Overlapping pair projectors on a graph of six sites and nine bonds

Each site has d states, and Pᵢⱼ projects two sites on the pair state (i,j) = Σₖ|kk⟩/√d. Enclose the lowest eigenvalue E₀ of
  (a) H = −2P₁₂ − 2P₁₃ − 3P₁₄ − 2P₂₄ − 3P₂₅ − 2P₃₄ − 3P₃₅ − 2P₄₅ − 3P₅₆, with d = 5
  (b) H = −P₁₂ − P₁₃ − 2P₁₄ − 2P₂₄ − 2P₂₅ − 2P₃₄ − 2P₃₅ − 2P₄₅ − P₅₆, with d = 3

Bounds, including intermediate ones, are rounded outwards (lower ones down, upper ones up). Percentages come from the rounded numbers as printed.

(a) Giving each term its own lowest eigenvalue, E₀ ≥ −22. Two projectors that share a site obey PP′P = P/d², so their ranges overlap by 1/d. Divide each bond's coupling into weights w for its two ends. Around one site, Σ wP is then at most the top eigenvalue of the Gram matrix with diagonal w and other entries √(ww′)/d. That matrix is diagonal plus rank one, so a number λ, no less than any w, is at least that eigenvalue if Σ w/(dλ − (d − 1)w) ≤ 1. Split −H into the left sides of
  (3/2)P₁₂ + (3/2)P₁₃ + (3/2)P₁₄ ≤ 2.1, as 1.5/4.5 + 1.5/4.5 + 1.5/4.5 = 1
  (1/2)P₁₂ + (1/2)P₂₄ + (1/2)P₂₅ ≤ 0.7, as 0.5/1.5 + 0.5/1.5 + 0.5/1.5 = 1
  (1/2)P₁₃ + (1/2)P₃₄ + (1/2)P₃₅ ≤ 0.7, as 0.5/1.5 + 0.5/1.5 + 0.5/1.5 = 1
  (3/2)P₁₄ + (3/2)P₂₄ + (3/2)P₃₄ + (1/2)P₄₅ ≤ 2.16, as 1.5/4.8 + 1.5/4.8 + 1.5/4.8 + 0.5/8.8 ≤ 0.9944
  (5/2)P₂₅ + (5/2)P₃₅ + (3/2)P₄₅ + 3P₅₆ ≤ 3.97, as 2.5/9.85 + 2.5/9.85 + 1.5/13.85 + 3/7.85 ≤ 0.9981
So E₀ ≥ −9.63.

For an upper bound, take 2a + 2b + c with a = (1,2)(3,4)(5,6), b = (1,3)(2,4)(5,6), c = (1,4)(2,3)(5,6). Two such products, drawn together, form loops, and overlap by d^(loops − pairs). Pᵢⱼ multiplies that by 1 if i and j are an odd number of steps apart on a loop, by 1/d if an even number, and by 1/d² if on different loops. So
  ⟨a|H|a⟩ = −(7 + 15/25) = −38/5
  ⟨a|b⟩ = 1/5, ⟨a|H|b⟩ = −(1/5)(11 + 3/5 + 8/25) = −298/125
  ⟨a|c⟩ = 1/5, ⟨a|H|c⟩ = −(1/5)(10 + 4/5 + 8/25) = −278/125
  ⟨b|H|b⟩ = −(7 + 15/25) = −38/5
  ⟨b|c⟩ = 1/5, ⟨b|H|c⟩ = −(1/5)(10 + 4/5 + 8/25) = −278/125
  ⟨c|H|c⟩ = −(6 + 16/25) = −166/25
and ⟨H⟩ = [4·(−38/5) + 8·(−298/125) + 4·(−278/125) + 4·(−38/5) + 4·(−278/125) − 166/25]/[4 + 8·(1/5) + 4·(1/5) + 4 + 4·(1/5) + 1] ≤ −8.5495.

Hence −9.63 ≤ E₀ ≤ −8.5495, a gap of 14% of the trial energy's depth below the spectrum's mean (at −22/25).

(b) Term by term, E₀ ≥ −15. Split −H into the left sides of
  (1/2)P₁₂ + (1/2)P₁₃ + (1/2)P₁₄ ≤ 5/6, as 0.5/1.5 + 0.5/1.5 + 0.5/1.5 = 1
  (1/2)P₁₂ + (1/2)P₂₄ + (1/2)P₂₅ ≤ 5/6, as 0.5/1.5 + 0.5/1.5 + 0.5/1.5 = 1
  (1/2)P₁₃ + (1/2)P₃₄ + (1/2)P₃₅ ≤ 5/6, as 0.5/1.5 + 0.5/1.5 + 0.5/1.5 = 1
  (3/2)P₁₄ + (3/2)P₂₄ + (3/2)P₃₄ + P₄₅ ≤ 2.79, as 1.5/5.37 + 1.5/5.37 + 1.5/5.37 + 1/6.37 ≤ 0.9950
  (3/2)P₂₅ + (3/2)P₃₅ + P₄₅ + P₅₆ ≤ 2.55, as 1.5/4.65 + 1.5/4.65 + 1/5.65 + 1/5.65 ≤ 0.9992
So E₀ ≥ −7.84.

For an upper bound, take a + b + c with a = (1,2)(3,4)(5,6), b = (1,3)(2,4)(5,6), c = (1,4)(2,5)(3,6). So
  ⟨a|H|a⟩ = −(4 + 11/9) = −47/9
  ⟨a|b⟩ = 1/3, ⟨a|H|b⟩ = −(1/3)(7 + 2/3 + 6/9) = −25/9
  ⟨a|c⟩ = 1/9, ⟨a|H|c⟩ = −(1/9)(10 + 5/3) = −35/27
  ⟨b|H|b⟩ = −(4 + 11/9) = −47/9
  ⟨b|c⟩ = 1/9, ⟨b|H|c⟩ = −(1/9)(8 + 7/3) = −31/27
  ⟨c|H|c⟩ = −(4 + 11/9) = −47/9
and ⟨H⟩ = [−47/9 + 2·(−25/9) + 2·(−35/27) − 47/9 + 2·(−31/27) − 47/9]/[1 + 2·(1/3) + 2·(1/9) + 1 + 2·(1/9) + 1] = −235/37 ≤ −6.3513.

Hence −7.84 ≤ E₀ ≤ −6.3513, a gap of 32% of the trial energy's depth below the spectrum's mean (at −5/3). Numerically (uncertified) E₀ ≈ −7.3733, so the upper bound has 69% of the slack.